A Landau-level droplet of five spin-polarized fermions at L = 37 with V₁, V₃ and V₅ repulsion: bounds from smaller clusters

Five spin-polarized fermions in the plane are restricted to one Landau level, with orbitals of angular momentum 0, 1, 2, … and total angular momentum L = 37, which leaves 480 states. A pair of relative angular momentum m (odd) has the energy V_m = 1 at m = 1, 0.5 at m = 3, 0.25 at m = 5 and 0 beyond. Bound the least interaction energy E.

Bounds are rounded outwards (lower ones down, upper ones up), the certificate's constant down, and the first term of each S(x) up. Gaps come from the printed numbers.

The energy is Σ V_m n_m, where n_m ≥ 0 is the mean number of pairs with that m, so conditions on the n_m bound it from below. The m of the 10 pairs sum to 5/2 times the part of L that isn't in the centre of mass, so Σ m n_m ≤ 5·37/2 = 92.5, a mean m ≤ 37/4. That allows n₇ = 10, so it gives only E ≥ 0.

The guiding-centre structure factor at wave number √x is a mean square. Averaged over directions, that says S(x) = 2.5 exp(x/2) + Σ n_m L_m(x) ≥ 0, with Laguerre's L_m. With the first term rounded up, that optimum has S(0.5) ≈ 3.22 + 10·(−0.518) ≈ −2.0. Imposing it at 19 points up to x = 5 gives 0.42, at n₁ ≈ 0.430, n₇ ≈ 7.81, n₂₁ ≈ 1.54 and n₂₃ ≈ 0.219 (rounded afterwards). The rounded certificate is V_m ≥ 0.5803 − 0.033 m + 0.71 L_m(0.4) + 0.047 L_m(0.5) for m = 1, 3, …, 37, so E ≥ 10·0.5803 − 0.033·92.5 − 0.71·3.06 − 0.047·3.22 ≥ 0.42.

Clusters give another bound. Let e_k(M) be the least energy of k particles with angular momentum M. Any k of the five have the same energy per pair as the whole, and a mean internal M ≤ 37(k − 1)/4, so the lower convex hull of e_k over all M ≤ 37 bounds that energy. Only M near the mean are listed, but the hull also takes in the others, bounded by diagonalization or by the hull for k − 1.
k = 3, mean M ≤ 37/2: for M = 14 to 23, e₃ ≥ 0.4657, 0.1751, 0.1751, 0.1751, 0.0368, 0.0368, 0.0368, 0, 0, 0. The hull rests on M = 18 and 21, so E ≥ (10/3)·[(5/6)·0.0368 + (1/6)·0] ≥ 0.10.
k = 4, mean M ≤ 111/4: for M = 23 to 32, e₄ ≥ 0.8864, 0.8183, 0.8183, 0.5164, 0.5164, 0.5011, 0.5011, 0.258, 0.258, 0.258. The hull rests on M = 26 and 30, so E ≥ (10/6)·[(9/16)·0.5164 + (7/16)·0.258] ≥ 0.67.

From above, the best single configuration, in the orbitals 0, 7, 9, 10, 11, has n₁, n₃, …, n₁₅ ≈ 0.73, 1.88, 2.32, 1.20, 0.52, 0.44, 0.49, 0.61 and, from all its unrounded n_m, E ≤ 2.26. Diagonalization gives 0.13, 1.34, 2.22, 2.00, 0.93, 0.51, 0.50, 0.63 and E ≤ 1.36.
bound | largest matrix | E ≥ | gap/1.36 | time
pairs | 1 | 0.00 | 100% | –
pairs and S(x) | 1 | 0.42 | 69% | 60 ms
k = 3 | 44 | 0.10 | 93% | 10 ms
k = 4 | 297 | 0.67 | 51% | 80 ms

For L = 34 to 39, the best of these methods, rerun at each L, put E in [0.93, 1.58], [0.83, 1.44], [0.75, 1.44], [0.67, 1.36], [0.59, 1.21], [0.51, 1.20].